Cutting planes from counting electrons and coupling spins: 8 electrons in 9 orbitals of the triplet [CH]C(C)(C)F

The triplet C₄H₇F (SMILES [CH]C(C)(C)F, with its heavy atoms numbered from the left). Bond lengths in Å: C2–C4 1.54; C4–H11 1.09. We keep 8 electrons in 9 localized ROHF/6-31G orbitals of the triplet, and freeze the other 32. Filled in the mean field: 1 = σ(C2–C4), 2 = σ(C4–H11), 3 = p(F). Half filled: 4 = sp(C1), 5 = p(C1). Empty: 6 = σ*(C2–C4), 7 = σ*(C4–H11), 8 = outer p(C1), 9 = outer sp(C1). Outer orbitals lie beyond the valence shells.

H = Σ h_pq E_pq + ½ Σ (pq|rs)(E_pq E_rs − δ_qr E_ps), where E_pq = a_p†a_q + b_p†b_q, and a and b annihilate up and down electrons. Our bounds are for this finite model, defined by these rounded integrals, with h_pq = h_qp, (pq|rs) = (qp|rs) = (rs|pq) and all others zero. Repulsion integrals under 15 were replaced by their mean field. All energies are in millihartree.
h11 = −3316, h22 = −2941, h33 = −2933, h44 = −2253, h55 = −2308, h66 = −2404, h77 = −2055, h88 = −1389, h99 = −1288, h12 = −145, h13 = −31, h14 = −15, h15 = 25, h16 = −13, h17 = −49, h23 = 1, h24 = 2, h25 = 1, h26 = 60, h27 = −166, h28 = 16, h34 = 21, h35 = 32, h36 = 24, h38 = 36, h39 = 24, h46 = 64, h47 = −1, h48 = −32, h49 = 152, h56 = −60, h57 = −1, h58 = 149, h59 = 32, h67 = −2, h68 = 22, h69 = −7, h78 = 3, h79 = −27, h89 = 21
(11|11) = 680, (11|22) = 400, (11|33) = 286, (11|44) = 261, (11|55) = 277, (11|66) = 620, (11|77) = 404, (11|88) = 252, (11|99) = 233, (22|22) = 681, (22|33) = 208, (22|44) = 189, (22|55) = 202, (22|66) = 409, (22|77) = 634, (22|88) = 195, (22|99) = 177, (33|33) = 886, (33|44) = 213, (33|55) = 240, (33|66) = 288, (33|77) = 204, (33|88) = 223, (33|99) = 195, (44|44) = 598, (44|55) = 501, (44|66) = 259, (44|77) = 186, (44|88) = 440, (44|99) = 496, (55|55) = 553, (55|66) = 272, (55|77) = 198, (55|88) = 469, (55|99) = 434, (66|66) = 614, (66|77) = 415, (66|88) = 249, (66|99) = 230, (77|77) = 637, (77|88) = 191, (77|99) = 174, (88|88) = 436, (88|99) = 392, (99|99) = 458
(12|12) = 17, (16|16) = 152, (17|17) = 17, (26|26) = 20, (27|27) = 158, (45|45) = 40, (48|48) = 22, (49|49) = 99, (58|58) = 93, (59|59) = 21, (67|67) = 21, (89|89) = 27
(11|12) = 17, (11|14) = 32, (11|15) = −36, (11|16) = 22, (11|26) = −30, (11|27) = 90, (11|46) = −19, (11|49) = −23, (11|56) = 20, (11|58) = −21, (11|68) = −15, (22|12) = 22, (22|14) = 20, (22|15) = −23, (22|16) = −90, (22|17) = 25, (22|28) = −16, (22|46) = −22, (22|56) = 21, (33|16) = 44, (33|34) = −28, (33|35) = −39, (33|36) = −24, (33|38) = −36, (33|39) = −24, (44|14) = −32, (44|15) = 26, (44|16) = 33, (44|46) = 25, (44|48) = 39, (44|49) = −130, (44|56) = −24, (44|58) = −112, (44|59) = −33, (44|68) = 18, (44|89) = −20, (55|14) = −24, (55|15) = 31, (55|16) = 33, (55|46) = 18, (55|48) = 34, (55|49) = −110, (55|56) = −26, (55|58) = −125, (55|59) = −36, (55|68) = 19, (66|14) = 28, (66|15) = −31, (66|16) = 19, (66|26) = −22, (66|27) = 97, (66|46) = −17, (66|49) = −24, (66|56) = 20, (66|58) = −21, (66|68) = −15, (77|14) = 22, (77|15) = −25, (77|16) = −95, (77|17) = 18, (77|27) = −15, (77|28) = −16, (77|46) = −22, (77|56) = 23, (88|14) = −20, (88|15) = 25, (88|16) = 26, (88|45) = −18, (88|46) = 17, (88|48) = 29, (88|49) = −88, (88|56) = −22, (88|58) = −96, (88|59) = −26, (88|68) = 17, (99|14) = −24, (99|15) = 20, (99|16) = 26, (99|46) = 18, (99|48) = 25, (99|49) = −93, (99|56) = −20, (99|58) = −88, (99|59) = −28
(12|17) = 15, (12|26) = −16, (12|67) = −15, (16|27) = −39, (16|46) = 15, (16|56) = −15, (17|67) = −17, (26|67) = 17, (45|89) = 23, (48|49) = −26, (48|58) = −26, (49|58) = 68, (49|59) = 24, (58|59) = 23

How far can a lower bound on the energy E of the lowest triplet be raised by linear inequalities that can be derived by hand, with no new matrix conditions? The variational 2-RDM (two-electron reduced density matrix) lower bound, or bootstrap, is a semidefinite program. Its unknowns are the one- and two-body moments (expectation values), and it minimizes ⟨H⟩ under conditions that the true state meets. The moments that it finds, the minimizer, need not be those of any state. They can be taken real, and averaged over spin rotations. For an open shell, averaging over rotations makes the program smaller but the bound weaker. We start with the sum rules ⟨N⟩ = 8, ⟨E_pq N⟩ = 8⟨E_pq⟩ and ⟨S²⟩ = 2, and with ⟨O†O⟩ ≥ 0 for every O that removes two electrons (the P condition), adds two (Q) or moves one (G). At each step we try several further conditions, and keep the cheapest that gains at least two thirds as much as the best.

For orbital 1, say, α1 = a1†a1, β1 = b1†b1, α1′ = 1 − α1, n1 = E11, m1 = 2 − n1, q1 = n1 − 1, S1 is its spin, and z1, s1 and d1 project on zero, single and double occupation. A configuration lists the number of electrons in each orbital. The upper bound comes from a trial state, here the lowest triplet eigenvector, at −13960.767. Its main configurations, with their weights rounded down, are 222110000 98.0%, 202110200 0.81%, 022112000 0.70%, 222000011 0.18%, 112111100 0.11%. Numbers are computed in floating point unless they are called proved. Proved bounds are rounded outwards. Unproved energies and gains can be off by 1 in their last digit, as we round them so that they add up. Working uses the printed numbers, an expectation value given without working uses the unrounded moments, and a 0 may be a small number rounded.

Step 1. P, Q and G give −13962.440, which leaves a gap of 1.673. We show a few of the moments, rounded, in units of 10⁻⁴. We mostly pick ones that differ a lot from the trial state's, or that a test below depends on.
moment | meaning | trial state | minimizer
z1 | σ(C2–C4) empty | 72 | 81
S1·S4 | spin correlation of σ(C2–C4) and sp(C1) | 0 | −65
S1·S5 | spin correlation of σ(C2–C4) and p(C1) | 0 | −83
S2·S4 | spin correlation of σ(C4–H11) and sp(C1) | 0 | 39
S2·S5 | spin correlation of σ(C4–H11) and p(C1) | 0 | 44
E51 | an electron from σ(C2–C4) to p(C1) | −13 | 0
E61² | a pair from σ(C2–C4) to σ*(C2–C4) | −1688 | −1751
Against the trial state, the minimizer changes the terms of H that move no electrons by +3.81. Among the others, it saves most on moving a pair from σ(C2–C4) to σ*(C2–C4) (−0.96), then an electron from σ(C2–C4) to p(C1) (−0.73), then two electrons from sp(C1) and p(C1) to outer p(C1) and outer sp(C1) (−0.52).

To find the numbered tests, we scan thousands of simple inequalities at the minimizer, and pick a few that it breaks, favouring short ones with a large estimated gain.

(1) W = 2 S1·S5 + S1·S4 vanishes unless σ(C2–C4) has an unpaired electron. If only orbital 5 has one too, W ≥ −3/2, and if only 4 has, W ≥ −¾. If both have, W is ¾ in the quartet and −¾ ± ½√3 in the doublets. So, rounding down, W ≥ −(13/8) s1.
⟨(13/8) s1 + 2 S1·S5 + S1·S4⟩ = (13/8)(19) + 2(−83) + (−65) ≈ −200, which is impossible. The trial state gives 26.4.

(2) Let T = S2 + S7, the spin of σ(C4–H11) and σ*(C4–H11), and R = S − T. They must couple to spin 1, so T·S = ½(S² + T² − R²) is 0 if T² = 0, and otherwise has these ranges: T² = ¾, −½ to 1; T² = 2, −1 to 2. So 4 T² − 3 T·S ≥ 0.
⟨T²⟩ = ⟨¾ s2 + ¾ s7 + 2 S2·S7⟩ = ¾(19) + ¾(10) + 2(−8) = 5.75
⟨T·R⟩ = ⟨S1·S2 + S2·S3 + S2·S4 + S2·S5 + S2·S6 + S2·S8 + S2·S9 + S1·S7 + S3·S7 + S4·S7 + S5·S7 + S6·S7 + S7·S8 + S7·S9⟩ = −10 + 0 + 39 + 44 + 6 + 0 + 0 + 6 + 0 + 37 + 35 + (−5) + 0 + 0 = 152
With T·S = T² + T·R, ⟨4 T² − 3 T·S⟩ = ⟨T² − 3 T·R⟩ = 5.75 − 3(152) ≈ −450, which is impossible. The trial state gives 6.8.

(3) X = β1′ + α5 − α1′ takes integer values, so X(X − 1) ≥ 0.
⟨½X(X − 1)⟩ = ⟨α1′ − α1′β1′ − α1′α5 + β1′α5⟩ = 91 − 81 − 74 + 19 = −45, which is impossible. The trial state gives 8. Mixing in 45/53 ≈ 85% of the trial state would repair it, so alone it can close at most that much of the gap.

A triangle inequality says that the probabilities of an occupation pattern on three spin orbitals and of its opposite have a nonnegative sum.
A condition's cost is its number of Lagrange multipliers: one for an equation or inequality, and r(r + 1)/2 for each spin block with r rows, which makes 10044 for P, Q and G. Its gain is the rise in the bound when we add it and solve again.
condition | cost | gain
(1) alone | 1 | 0.118
(2) alone | 1 | 0.178
(3) alone | 1 | 0.052
(1), (2) and (3) | 3 | 0.222
(2) for every choice of orbitals | 36 | 0.280
(3) for every choice of orbitals | 72 | 0.142
all triangle inequalities | 1632 | 0.230
We keep (1), (2) and (3), and the gap falls to 1.451.

Step 2.
moment | meaning | trial state | minimizer
d6 | σ*(C2–C4) doubly occupied | 76 | 84
m2q4 | holes in σ(C4–H11) times excess electrons in sp(C1) | 0 | −48
S2·S5 | spin correlation of σ(C4–H11) and p(C1) | 0 | 21
S4·S6 | spin correlation of sp(C1) and σ*(C2–C4) | 0 | 22
E61² | a pair from σ(C2–C4) to σ*(C2–C4) | −1688 | −1742

(4) The spin of σ*(C2–C4) can't pair fully with σ(C2–C4) and σ*(C4–H11) at once. They have spin j ≤ 1, and its product with a spin ½ is at least −(j + 1)/2. So S6·(S1 + S7) ≥ −s6.
⟨s6 + S1·S6 + S6·S7⟩ = 9 + (−8) + (−5) = −4, which is impossible. The trial state gives 2.1. So alone it can close at most 4/6.1 ≈ 66% of the gap.

(5) The spin of sp(C1) can couple to σ*(C2–C4) only while that holds one electron, and S4·S6 is −¾ in a singlet and ¼ in a triplet. So S4·S6 ≤ ¼ s6.
⟨¼ s6 − S4·S6⟩ = ¼(9) − 22 = −19.75, which is impossible. The trial state gives 2.9.

(6) An orbital that is empty or doubly occupied acts as a spin ½ (Anderson's pseudospin), which adding a pair flips. W = ¼[(n2 − 1)(n4 − 1) + (E24² + E42²)] is a product of the pseudospins of σ(C4–H11) and sp(C1). It is ¼ or −¾ if neither is singly occupied, and otherwise 0. So W ≤ ¼(1 − s4).
⟨¼(1 − s4) − W⟩ = ⟨¼ − ¼ q4 − ¼ s4 + ¼ m2q4 − ½ E42²⟩ = 2500 − ¼(−2) − ¼(9980) + ¼(−48) − ½(0) = −6.5, which is impossible. The trial state gives 10.1. So alone it can close at most 6.5/16.6 ≈ 39% of the gap.

condition | cost | gain
(4) alone | 1 | 0.012
(5) alone | 1 | 0.014
(6) alone | 1 | 0.002
(5) for every choice of orbitals | 72 | 0.069
(6) for every choice of orbitals | 72 | 0.002
(4) for every choice of orbitals | 252 | 0.016
all triangle inequalities | 1632 | 0.052
We keep (5) for every choice of orbitals, and the gap falls to 1.382.

Step 3. The unit is now 10⁻⁵.
moment | meaning | trial state | minimizer
d6 | σ*(C2–C4) doubly occupied | 761 | 834
q4 | excess electrons in sp(C1) | −184 | −47
m2q4 | holes in σ(C4–H11) times excess electrons in sp(C1) | −2 | −434
q4n7 | excess electrons in sp(C1) times electrons in σ*(C4–H11) | −4 | −415
E61² | a pair from σ(C2–C4) to σ*(C2–C4) | −16877 | −17397

(7) W = ¼[(n2 − 1)(n4 − 1) − (E24² + E42²)] is a product of the pseudospins of σ(C4–H11) and sp(C1). It is ¼ or −¾ if neither is singly occupied, and otherwise 0. So W ≤ ¼(1 − s4).
⟨¼(1 − s4) − W⟩ = ⟨¼ − ¼ q4 − ¼ s4 + ¼ m2q4 + ½ E42²⟩ = 25000 − ¼(−47) − ¼(99817) + ¼(−434) + ½(−3) = −52.5, which is impossible. The trial state gives 101. So alone it can close at most 52.5/153.5 ≈ 34% of the gap.

(8) X = q4 + n9, the electrons in sp(C1) and outer sp(C1) less 1, takes integer values, so X² ≥ X.
⟨X⟩ = ⟨q4 + n9⟩ = −47 + 197 = 150
⟨X²⟩ = ⟨1 + n9 − s4 + 2 d9 + 2 q4n9⟩ = 100000 + 197 − 99817 + 2(19) + 2(−162) = 94
⟨½X(X − 1)⟩ = ½(94) − ½(150) = −28, which is impossible. The trial state gives 13.6. So alone it can close at most 28/41.6 ≈ 67% of the gap.

(9) X = α1′ + β6 − α6 takes integer values, so X(X − 1) ≥ 0.
⟨½X(X − 1)⟩ = ⟨α6 − α1′α6 + α1′β6 − α6β6⟩ = 881 − 862 + 809 − 834 = −6, which is impossible. The trial state gives 2.9. So alone it can close at most 6/8.9 ≈ 67% of the gap.

condition | cost | gain
(7) alone | 1 | 0.003
(8) alone | 1 | 0.004
(9) alone | 1 | 0.007
(8) for every choice of orbitals | 36 | 0.004
(7) for every choice of orbitals | 72 | 0.003
(9) for every choice of orbitals | 72 | 0.016
(4) for every choice of orbitals | 252 | 0.000
all triangle inequalities | 1632 | 0.020
We keep (9) for every choice of orbitals, and the gap falls to 1.366.

In one more step we solve with 5 conditions, but the one that we would keep narrows the gap by under 1%. We stop without it.

Erdahl's T1 condition is ⟨O†O + OO†⟩ ≥ 0 for any sum O of products of three annihilators. The three-body terms cancel. T2 is like T1, but for products of a creator followed by two annihilators. T2′ extends T2 by letting each of its two squares add its own single annihilators, on any of the same orbitals, to O.
These three additions cost 147, and close 18% of the gap. Leaving out each addition in turn would lose 0.043, 0.064 and 0.016. For comparison, P, Q and G would leave 0.522 with all of T1 at a cost of 32490, or 0.013 with all of T2′ at a cost of 332028. On top of all of T2′, our inequalities would add next to nothing.

For the member of the multiplet with Sz = S, which S₊ annihilates, instead of the average over rotations, P, Q and G alone would cost 29151 and leave an energy gap of 0.661.

For the conditions that we kept, the Lagrange multipliers write H as a constant plus terms with nonnegative expectation values (a sum-of-squares certificate, too long to print). Rounding them and the trial state, checking in exact arithmetic and rounding the result outwards proves −13962.134 ≤ E ≤ −13960.767.
Evaluating the certificate in the trial state shows where the remaining gap is, rounded so as to add up: 0.258 in P, 0.108 in Q, 0.955 in G, 0.008 in (1), (2) and (3), 0.026 in (5) for every choice of orbitals and 0.011 in (9) for every choice of orbitals.